The Hartree–Fock weight in sulfuryl chloride, from energy moments

Sulfuryl chloride, Cl₂O₂S, has the SMILES ClS(Cl)(=O)=O, whose order numbers its heavy atoms. The conformer taken has these (x, y, z) in Å and their images under x → −x and y → −y: Cl1 (0, 1.56, 1.04), S2 (0, 0, −0.23), O4 (1.25, 0, −0.92). Ĥ is the Coulomb Hamiltonian of 32 electrons (34 more are frozen) in 18 orbitals: 9a₁² 4b₁² 10a₁² 6b₂² 11a₁² 7b₂² 12a₁² 5b₁² 2a₂² 13a₁² 6b₁² 14a₁² 8b₂² 9b₂² 7b₁² 3a₂² of Hartree–Fock (RHF) in cc-pVDZ, and the lowest 2 of the 4 virtual combinations closest to the STO-3G space. Its rounded integrals define a finite-basis problem, not the continuum one. Energies are in mEh, with totals counted from E(RHF) = −1466.139 Eh. The Fock levels are 9a₁ −1542 (39% on S2), 4b₁ −1421, 10a₁ −1212, 6b₂ −1169, 11a₁ −889 (26% on S2), 7b₂ −752 (38% on S2), 12a₁ −738, 5b₁ −707, 2a₂ −583, 13a₁ −573, 6b₁ −569, 14a₁ −546, 8b₂ −520, 9b₂ −503, 7b₁ −502, 3a₂ −502, 15a₁ 86 (38% on S2) and 10b₂ 190 (53% on S2). Percentages are uncertified weights of orbitals on atoms and, below, of vectors in excitations i → a of the RHF determinant (only the largest are listed).

ψ is the lowest of 2269 ¹A₁ states (in C₂v), with energy E₀. Bound w = |⟨Φ|ψ⟩|², for the RHF determinant Φ, from its Lanczos coefficients a_k (diagonal) and b_k, which encode its energy moments, and a sharp floor under the second level. Bounds are rounded outwards. Widths are taken from the printed bounds; other table entries, intermediate steps and diagnostics use unrounded values.

As exceptions, (V/D)², the share of the variance and the share of the slack come from the printed numbers.

The second ¹A₁ level (42% 14a₁ → 15a₁), rounded down, is β = 279. A verified Cholesky factorization of Ĥ − β plus a rank-one term proves that only ψ lies below it (this step needs the whole matrix, and is not timed below). So w is Φ's whole weight below 279. These are the heaviest excitations in ψ, each with the norm V and mean energy D of its part of ĤΦ, and the first-order weight (V/D)² (all uncertified):
excitation | coupling V | energy D | (V/D)² | weight in ψ
8b₂² → 15a₁² | 46 | 732 | 0.0039 | 0.0037
14a₁ 8b₂ → 15a₁ 10b₂ | 46 | 878 | 0.0027 | 0.0028
13a₁ 8b₂ → 15a₁ 10b₂ | 46 | 912 | 0.0025 | 0.0020
11a₁ 7b₂ → 15a₁ 10b₂ | 70 | 1474 | 0.0023 | 0.0018
7b₂² → 10b₂² | 65 | 1333 | 0.0024 | 0.0018

Their V² make up 28% of the variance, b₁² = 236.50². With a₁ = 0, Cantelli's inequality gives w ≥ 279²/(279² + 236.50²) ≈ 0.581. Next, a₂ = 1532.88, so the Ritz values are 766.44 ∓ √(766.44² + 236.50²) = −35.66 and 1568.54. As E₀ is below the first, averaging (Ĥ − 1568.54)² in Φ gives w ≤ (236.50² + 1568.54²)/1604.20² ≈ 0.978 (Gauss). For the other side, the pivots of the Lanczos matrix minus β start from d₁ = −279, with d₂ = 1532.88 − 279 + 236.50²/279 = 1454.4. Closing the chain with a* = β + b₂²/d₂ = 279 + 635.01²/1454.4 = 556.3 makes β an eigenvalue, with the levels −59.6, 279 and 1869.8 (Gauss–Radau) and the lowest eigenvector (1, −0.2522, 0.2600). No spectrum with these moments has less weight below β (Chebyshev–Markov–Stieltjes), so w ≥ 1/(1 + 0.2522² + 0.2600²) ≈ 0.884.

Repeating this for 9 steps (36 ms to find a_k and b_k), the lowest levels also enclose E₀ (Lehmann, Ritz). The last column uses the uncertified w = 0.96428:
k | a_k | b_k | d_k | a* | E₀ ≥ | E₀ ≤ | w ≥ | w ≤ | width/(1 − w)
1 | 0 | 236 | −279 | 79 | −200.5 | 0 | 0.581 | 1 | 12
2 | 1533 | 635 | 1454 | 556 | −59.7 | −35.6 | 0.884 | 0.978 | 2.6
3 | 2178 | 1052 | 1622 | 962 | −45.9 | −40.1 | 0.941 | 0.970 | 0.81
4 | 2912 | 1422 | 1950 | 1316 | −43.0 | −41.2 | 0.956 | 0.967 | 0.31
5 | 3461 | 1618 | 2145 | 1500 | −42.20 | −41.59 | 0.9611 | 0.9654 | 0.12
6 | 3543 | 1383 | 2044 | 1214 | −41.91 | −41.72 | 0.9632 | 0.9647 | 0.042
7 | 2957 | 1133 | 1743 | 1015 | −41.815 | −41.766 | 0.96397 | 0.96443 | 0.013
8 | 2663 | 1469 | 1647 | 1589 | −41.796 | −41.777 | 0.96415 | 0.96435 | 0.0056
9 | 3384 | 1353 | 1795 | 1298 | −41.7884 | −41.7823 | 0.964234 | 0.964306 | 0.0020

At k = 3, 80% of the slack is in the lower bound, whose spectrum puts 0.037 at 279. The true second level has 1.5×10⁻⁵, and the heaviest excited levels have 0.0014 at 421 (50% 8b₂ → 10b₂), 0.0023 at 623 (36% 7b₂ → 10b₂) and 0.0035 at 647 (13% 14a₁ 8b₂ → 15a₁ 10b₂), uncertified. Lowering β to 119 or 22 would leave w ≥ 0.879 or 0.606. Knowing E₀ = −41.79 would give Eckart's w ≥ 279/320.79 ≈ 0.869, and Gordon's w ≤ 1/(1 + (41.79/236.50)²) ≈ 0.970, and then [0.951, 0.966] at k = 2, [0.9613, 0.9648] at k = 3 and [0.9633, 0.9645] at k = 4.